Interstitial ordering on the pyrochlore lattice, with V₁, V₂ and V₃

The infinite pyrochlore lattice has sites (0,0,0), (1,1,0), (1,0,1), (0,1,1), repeated with periods (2,2,0), (2,0,2) and (0,2,2), with metric R² = x² + y² + z². Each site has an occupation n = 0 or 1, and H = Σ V nᵢnⱼ, counting each pair once, with couplings labelled by symmetry class. The particles model guest atoms in the octahedral sites of a spinel framework, ignoring any lower symmetry of the host.

class | R² | example | pairs per site
1 | 2 | (0,0,0) to (1,1,0) | 3
2 | 6 | (0,0,0) to (2,−1,1) | 6
3 | 8 | (0,0,0) to (−2,2,0), no site at its midpoint | 3

Bound the least energy per site E₀ at each filling θ from 0 to 1/3, for (V₁, V₂, V₃) = (20, 7, 4), (12, 2, 1) and (6, 3, 1).

With spatial averages θ = ⟨n⟩ and P = ⟨nᵢnⱼ⟩, the energy per site is E = 3V₁P₁ + 6V₂P₂ + 3V₃P₃. An inequality that holds in every state of a small cluster can be averaged over all the cluster's symmetry images. That makes it a linear constraint on these moments in any configuration, periodic or not. Below, a, b, c, … are the values on a cluster's sites, in order, and brackets give the classes of their pairs. Coexisting domains of two structures attain the chord between their points (θ, E). Kanamori's method proves a chord to be E₀ by writing E minus the chord as a sum of nonnegative terms.

For (20, 7, 4), E = 60P₁ + 42P₂ + 12P₃. A search of periodic cells suggests these structures, with moments (θ, P₁, P₂, P₃):
I: the empty lattice; (0, 0, 0, 0); E = 0
II: particles only at (0,0,0), (2,2,0), (−1,3,0), (1,5,0), (1,−2,3), (−1,0,3), (2,1,3), (0,3,3), with periods (4,4,0), (4,−4,0), (2,0,6) (48-site cell); (1/6, 0, 0, 0); E = 0
III: particles only at (0,1,1), (1,4,1), with periods (2,0,2), (0,2,2), (2,2,−4) (8-site cell); (1/4, 0, 1/24, 1/12); E = 11/4
IV: particles only at (0,−2,−2), (2,0,−2), (1,3,−2), (0,0,0), (2,2,0), (−1,3,0), (1,5,0), (2,−1,1), (0,1,1), (3,2,1), (1,4,1), (1,−2,3), (−1,0,3), (2,1,3), (0,3,3), (1,1,4), with periods (4,4,0), (4,−4,0), (2,0,6) (48-site cell); (1/3, 1/18, 1/12, 1/18); E = 15/2

Chord I–II is exact, as E = 60P₁ + 42P₂ + 12P₃ ≥ 0.
On the 6-site cluster a (1,1,0), b (2,2,0), c (1,0,1), d (0,1,1), e (2,0,2), f (0,2,2) [ab, ac, ad, cd, ce, df in class 1; ae, af, bc, bd, cf, de in 2; be, bf, ef in 3], the integer N = a+b+c+d+e+f has ⟨N⟩ = 6θ and ⟨N²⟩ = 6θ + 12P₁ + 12P₂ + 6P₃, so (N−1)(N−2) ≥ 0 gives L₁ = 1 − 6θ + 6P₁ + 6P₂ + 3P₃ ≥ 0.
On the 8-site cluster a (1,1,0), b (2,2,0), c (1,0,1), d (0,1,1), e (3,2,1), f (2,0,2), g (3,1,2), k (0,2,2), add these lines, whose means follow the arrows:
  −(e + g) − 2(a + b + c + d + f) → −12θ
  2(ab + ac + ad + be + cd + cf + eg + fg) + dk → 17P₁
  2(af + bc + bd + bg + df + ef) + ae + ak + cg + ck → 16P₂
  2bf + ag + ce → 4P₃
  de + dg − (ek + gk) → 0, in a further class 4, with R² = 10
Over 2⁸ states the least sum is −2, so L₂ = 2 − 12θ + 17P₁ + 16P₂ + 4P₃ ≥ 0.
Chord II–III is exact, as E − (33θ − 11/2) = L₁ + (9/4)L₂ + (63/4)P₁ ≥ 0.
On the regular tetrahedron a (0,0,0), b (1,1,0), c (1,0,1), d (0,1,1) [all pairs in class 1], N = a+b+c+d has ⟨N⟩ = 4θ and ⟨N²⟩ = 4θ + 12P₁, so (N−1)(N−2) ≥ 0 gives L₃ = 1 − 4θ + 6P₁ ≥ 0.
On a (1,1,0), b (2,2,0), c (1,0,1), d (0,1,1), e (2,0,2) [ab, ac, ad, cd, ce in 1; ae, bc, bd, de in 2; be in 3], N = a+b+c+d+e has ⟨N⟩ = 5θ and ⟨N²⟩ = 5θ + 10P₁ + 8P₂ + 2P₃, so (N−1)(N−2) ≥ 0 gives L₄ = 1 − 5θ + 5P₁ + 4P₂ + P₃ ≥ 0.
Chord III–IV is exact, as E − (57θ − 23/2) = L₁ + (3/2)L₃ + 9L₄ ≥ 0.

So at chemical potential μ the ground state has θ = 1/6 for 0 < μ < 33 and θ = 1/4 for 33 < μ < 57. A linear program at fixed θ also bounds E₀, starting from the range that the one-site moment leaves each term alone (Fréchet's inequalities). The table gives its bound at the θ of II, III and IV as larger clusters are admitted, and the worst gap there, relative to the 31/6 by which IV beats a random arrangement with the same θ, which has E = 38/3.

θ | 1/6 | 1/4 | 1/3 | gap
each term alone (Fréchet) | 0 | 0 | 0 | 145%
plus L on ≤ 4 sites | 0 | 0 | 10/3 | 81%
plus L on ≤ 5 sites | 0 | 21/8 | 89/12 | 2.4%
plus L on ≤ 6 sites | 0 | 11/4 | 15/2 | 0
plus L on ≤ 8 sites | 0 | 11/4 | 15/2 | 0

For (12, 2, 1), E = 36P₁ + 12P₂ + 3P₃. The candidates are:
I: θ = 0, E = 0
II: θ = 1/6, E = 0
V: particles only where x + y + z ≡ 0 mod 4 (4-site cell); (1/4, 0, 0, 1/4); E = 3/4
IV: θ = 1/3, E = 19/6

Chord I–II is exact, as E = 36P₁ + 12P₂ + 3P₃ ≥ 0.
Chord II–V is exact, as E − (9θ − 3/2) = (3/4)L₂ + (93/4)P₁ ≥ 0.
Chord V–IV is exact, as E − (29θ − 13/2) = (7/2)L₃ + 3L₄ ≥ 0.
So θ = 1/6 for 0 < μ < 9 and θ = 1/4 for 9 < μ < 29. At θ = 1/3 the linear program's bound, with Fréchet's inequalities always kept, drops from 19/6 to 2 without L₃ and 67/24 without L₄. No other single L matters there.

For (6, 3, 1), E = 18P₁ + 18P₂ + 3P₃. The candidates are:
I: θ = 0, E = 0
II: θ = 1/6, E = 0
V: θ = 1/4, E = 3/4
VI: particles only where z ≡ 0 mod 3 (12-site cell); (1/3, 1/9, 0, 1/9); E = 7/3

Chord I–II is exact, as E = 18P₁ + 18P₂ + 3P₃ ≥ 0.
Chord II–V is exact, as E − (9θ − 3/2) = (3/4)L₂ + (21/4)P₁ + 6P₂ ≥ 0.
On a (1,1,0), b (2,2,0), c (1,0,1), d (3,2,1), e (2,0,2) [ab, ac, bd, ce in 1; ad, ae, bc, de in 2; be, cd in 3], N = a−b−c+d+e has ⟨N⟩ = θ and ⟨N²⟩ = 5θ − 8P₁ + 8P₂ − 4P₃, so N(N−1) ≥ 0 gives L₅ = θ − 2P₁ + 2P₂ − P₃ ≥ 0.
Chord V–VI is exact, as E − (19θ − 4) = 4L₄ + L₅ ≥ 0.
So θ = 1/6 for 0 < μ < 9 and θ = 1/4 for 9 < μ < 19. At θ = 1/3 the linear program's bound drops from 7/3 to 11/6 without L₄ and 11/5 without L₅. No other single L matters there.

The searches whose results were kept took 0.3 s, with candidate clusters and inequalities already listed.